Bounds on the charge gap of 2-phenylbutadiene in the Hubbard model

The molecule is C₁₀H₁₀, with the SMILES C=CC(=C)c1ccccc1. Its 10 carbons, numbered in that order, have one π orbital each, and the 10 bonds are 1–2–3–4, 5–6–7–8–9–10, 3–5 and 5–10. The Hamiltonian is H = −t Σ hᵢⱼ + U Σ nᵢ↑nᵢ↓, where hᵢⱼ = Σσ (c†ᵢσ cⱼσ + h.c.) hops along a bond. Here t = 1 and U = 8, so energies are in units of t.

E(N) is the lowest energy of this finite lattice model with N π electrons and any spin. We bound Δ = E(11) + E(9) − 2E(10), the model's ionization energy less its electron affinity.

Bounds are rounded outwards (lower ones down, upper ones up). Differences and percentages come from the printed numbers.

The Hückel levels are ±2.2143, ±1.6751, ±1 (twice) and ±0.5392, so 10 free electrons close a shell below a gap of 1.0784. Atom by atom, the frontier orbitals are (0.47, 0.26, −0.34, −0.62, 0.19, 0.22, −0.07, −0.26, −0.07, 0.22) at −0.5392 and (0.47, −0.26, −0.34, 0.62, −0.19, 0.22, 0.07, −0.26, 0.07, 0.22) at 0.5392. The graph is bipartite, so particle–hole symmetry gives E(11) = E(9) + 8.

energy | N = 9 | N = 10 | N = 11 | second difference
free electrons | −12.3180 | −12.8572 | −12.3180 | 1.0784
least interaction energy | 0 | 0 | 8 | 8
best determinant found (upper bounds) | −3.500 | −2.454 | 4.500 | 5.908
Lanczos vector (upper bounds) | −4.896 | −3.332 | 3.104 | 4.872

The Lanczos vectors have spins 1/2, 0 and 1/2. To prove Δ > 0, lower bounds on E(9) and E(11) must add up to more than 2×(−3.332) = −6.664. For each N we minimize ⟨H⟩ over moments for which ⟨A†B⟩ is a positive semidefinite matrix and ⟨A†(Σnᵢ − N)⟩ = 0, averaging over the symmetry (6↔10, 7↔9), and verify the dual solution in interval arithmetic. For N = 9 and 11 every multiplet has a member with total Sᶻ = ½, so that is fixed too. Rung 0 draws A and B from 1, cᵢσ, nᵢ, nᵢ↑nᵢ↓, cᵢ↑cᵢ↓ and the spins Sᵢ, and each later rung adds a family, all together with adjoints, spin-rotated images and i ↔ j.

rung | added | most moments | seconds | E(9) ≥ | E(10) ≥ | E(11) ≥ | Δ ≥ | Δ ≤
0 | – | 421 | 0.8 | −12.319 | −12.858 | −4.319 | −9.974 | 23.924
1 | nᵢ↓cᵢ↑ on the 10 atoms | 603 | 1.2 | −6.448 | −4.273 | 1.552 | 1.768 | 6.754
2 | Sᶻᵢcⱼ↑ + S⁻ᵢcⱼ↓ on the 10 bonds | 1206 | 5.0 | −5.672 | −3.758 | 2.328 | 3.320 | 5.724
3 | Sᶻᵢcₖ↑ + S⁻ᵢcₖ↓ on the 12 pairs i, k two bonds apart | 2411 | 27 | −5.510 | −3.512 | 2.490 | 3.644 | 5.232
4 | three-site density matrices, ρ ⪰ 0 on the 12 connected triples | 3441 | 59 | −5.241 | −3.507 | 2.759 | 4.182 | 5.222
5 | c†ᵢσ cⱼσ′ and cᵢσ cⱼσ′ on the 10 bonds | 4033 | 80 | −5.238 | −3.501 | 2.762 | 4.188 | 5.210
6 | Sᵢ×Sⱼ on the 10 bonds | 4241 | 78 | −5.233 | −3.493 | 2.767 | 4.198 | 5.194

Rung 1 is the first to prove Δ > 0. By the last, 10 electrons are favoured over both 9 and 11 for every chemical potential between −3.332 + 5.233 = 1.901 and 2.767 + 3.332 = 6.099. From rung 1 on, the interaction provably widens the free gap of 1.0784. Rung 2 shows that the determinants' 5.908 is too high. The last brackets on the three energies are 0.337, 0.161 and 0.337 wide, which makes that on Δ 0.996 wide, or 20% of the trial states' |Δ|.

Rung 3 gives these bounds when it is told less about the sector.

rung 3 with | E(9) ≥ | E(10) ≥ | E(11) ≥ | Δ ≥ | Δ ≤
no condition on Sᶻ | −5.546 | −3.512 | 2.454 | 3.572 | 5.232
only ⟨Σnᵢ⟩ = N | −5.546 | −3.512 | 2.454 | 3.572 | 5.232

These are some of the last rung's uncertified moments, with the symmetry-averaged trial states' in brackets.

moment | N = 9 | N = 10 | N = 11
⟨n₁⟩ | 0.964 (0.970) | 1.000 (1.000) | 1.036 (1.030)
⟨n₂⟩ | 0.926 (0.942) | 1.000 (1.000) | 1.074 (1.058)
⟨n₃⟩ | 0.848 (0.829) | 1.000 (1.000) | 1.152 (1.171)
⟨n₄⟩ | 0.940 (0.933) | 1.000 (1.000) | 1.060 (1.067)
⟨n₅⟩ | 0.820 (0.796) | 1.000 (1.000) | 1.180 (1.204)
⟨n₆⟩ | 0.887 (0.888) | 1.000 (1.000) | 1.113 (1.112)
⟨n₇⟩ | 0.909 (0.922) | 1.000 (1.000) | 1.091 (1.078)
Σ⟨nᵢ↑nᵢ↓⟩ | 0.316 (0.300) | 0.394 (0.378) | 1.316 (1.300)

For other values of U rung 3 gives:

U | E(9) | E(10) | E(11) | Δ ≥ | trial Δ | Δ ≤
1 | [−10.527, −10.485] | [−10.578, −10.554] | [−9.527, −9.485] | 1.054 | 1.138 | 1.186
2 | [−9.134, −8.983] | [−8.721, −8.640] | [−7.134, −6.983] | 1.012 | 1.314 | 1.476
4 | [−7.299, −6.883] | [−6.092, −5.902] | [−3.299, −2.883] | 1.206 | 2.038 | 2.418
16 | [−4.221, −3.604] | [−1.814, −1.730] | [11.779, 12.396] | 11.018 | 12.252 | 12.420